The Neumann gap of a polyomino of 18 squares

· · A · · ·
· B C D · ·
E F G H I ·
J K L M N O
· P Q R · ·

With ∂ψ/∂n = 0 on the boundary of these 18 unit squares, the continuum −∇² has λ₁ = 0. Bound λ₂. Where does the comparison with a graph lose?

Bounds are rounded outwards (lower ones down, upper ones up). Widths come from the printed bounds.

Let m be the mean of ψ on a square. Over adjacent pairs, Σ(m − m′)² ≤ ∫|∇ψ|², and the variance within the squares is at most ∫|∇ψ|²/π². Adding the variances between and within them gives 1/λ₂ ≤ 1/a + 1/π², where a is the gap of the squares' graph Laplacian.

Dropping BF, DH, JK, KL, LM, MN, PQ and QR leaves a tree. Join every pair of squares by its path. By Cauchy–Schwarz, 18/a is at most the largest total length of the paths through one link.

link | smaller side | sizes | each side's summed distances to it | total length
GH | HIMNOR | 6, 12 | 9, 21 | 6×12 + 12×9 + 6×21 = 306
FG | EFJKP | 5, 13 | 6, 25 | 5×13 + 13×6 + 5×25 = 268
CG | ABCD | 4, 14 | 3, 29 | 4×14 + 14×3 + 4×29 = 214
HI | INO | 3, 15 | 3, 36 | 3×15 + 15×3 + 3×36 = 198
IN | NO | 2, 16 | 1, 51 | 2×16 + 16×1 + 2×51 = 150
EF | EJ | 2, 16 | 1, 41 | 2×16 + 16×1 + 2×41 = 130
FK | KP | 2, 16 | 1, 41 | 2×16 + 16×1 + 2×41 = 130
HM | MR | 2, 16 | 1, 39 | 2×16 + 16×1 + 2×39 = 126
GL | LQ | 2, 16 | 1, 33 | 2×16 + 16×1 + 2×33 = 114
NO | O | 1, 17 | 0, 67 | 17 + 67 = 84
EJ | J | 1, 17 | 0, 57 | 17 + 57 = 74
KP | P | 1, 17 | 0, 57 | 17 + 57 = 74
MR | R | 1, 17 | 0, 55 | 17 + 55 = 72
LQ | Q | 1, 17 | 0, 49 | 17 + 49 = 66
AC | A | 1, 17 | 0, 45 | 17 + 45 = 62
BC | B | 1, 17 | 0, 45 | 17 + 45 = 62
CD | D | 1, 17 | 0, 45 | 17 + 45 = 62

So a ≥ 1/17 and λ₂ ≥ 0.0584. The full Laplacian has the diagonal (1, 2, 4, 2, 2, 4, 4, 4, 2, 2, 4, 4, 4, 3, 1, 2, 3, 2). With 0.343 taken off it, the pivots are 0.657, 1.66, 1.53, 1.00, 1.66, 2.06, 1.26, −0.490, 3.70, 1.39, 4.43, 4.45, 3.52, 1.67, 0.059, 0.745, 0.760, 0.063. Only H's is negative, so a > 0.343 and λ₂ ≥ 0.331. From above, try a bilinear ψ with these corner values:

  ·   ·  −5  −5   ·   ·   ·
  ·  −8  −6  −2   2   ·   ·
−13 −10  −6   0   7  13   ·
−12 −10  −5   2  10  17  23
−12  −9  −4   2   9  19  23
  ·  −6  −4   2   5   ·   ·

Summed from A to R, ∫|∇ψ|² = (46 + 64 + 160 + 264 + 40 + 124 + 268 + 376 + 328 + 40 + 156 + 256 + 340 + 444 + 160 + 96 + 216 + 190)/6 = 1784/3, ∫ψ² = (748 + 2056 + 520 + 240 + 4576 + 2224 + 316 + 1000 + 5134 + 4180 + 1842 + 184 + 1360 + 7026 + 15208 + 1236 + 144 + 820)/36 = 24407/18 and ∫ψ = 1/4. Without its mean, ψ gives λ₂ ≤ 0.439. On triangles of diameter h, Crouzeix–Raviart elements with Liu's correction, and conforming linear ones, give these lower and upper bounds:

h | edges | lower | upper | width/upper | time
1 | 119 | 0.365 | 0.436 | 16% | 10 ms
1/2 | 454 | 0.384 | 0.411 | 6.6% | 20 ms
1/4 | 1772 | 0.3918 | 0.4017 | 2.5% | 40 ms
1/8 | 7000 | 0.3947 | 0.3985 | 0.95% | 0.3 s (also bounding λ₃ to λ₆)

Test each step on an accurate normalized trial state, of energy 0.3966 (uncertified). Its Σ(m − m′)² is 0.337, which is 85% of that energy. Its means carry 96.9% of the norm, and their Rayleigh quotient on the graph is 0.348, against a ≈ 0.343. The largest jumps in m are 0.23 at MN, 0.19 at HI, 0.19 at NO and 0.19 at LM.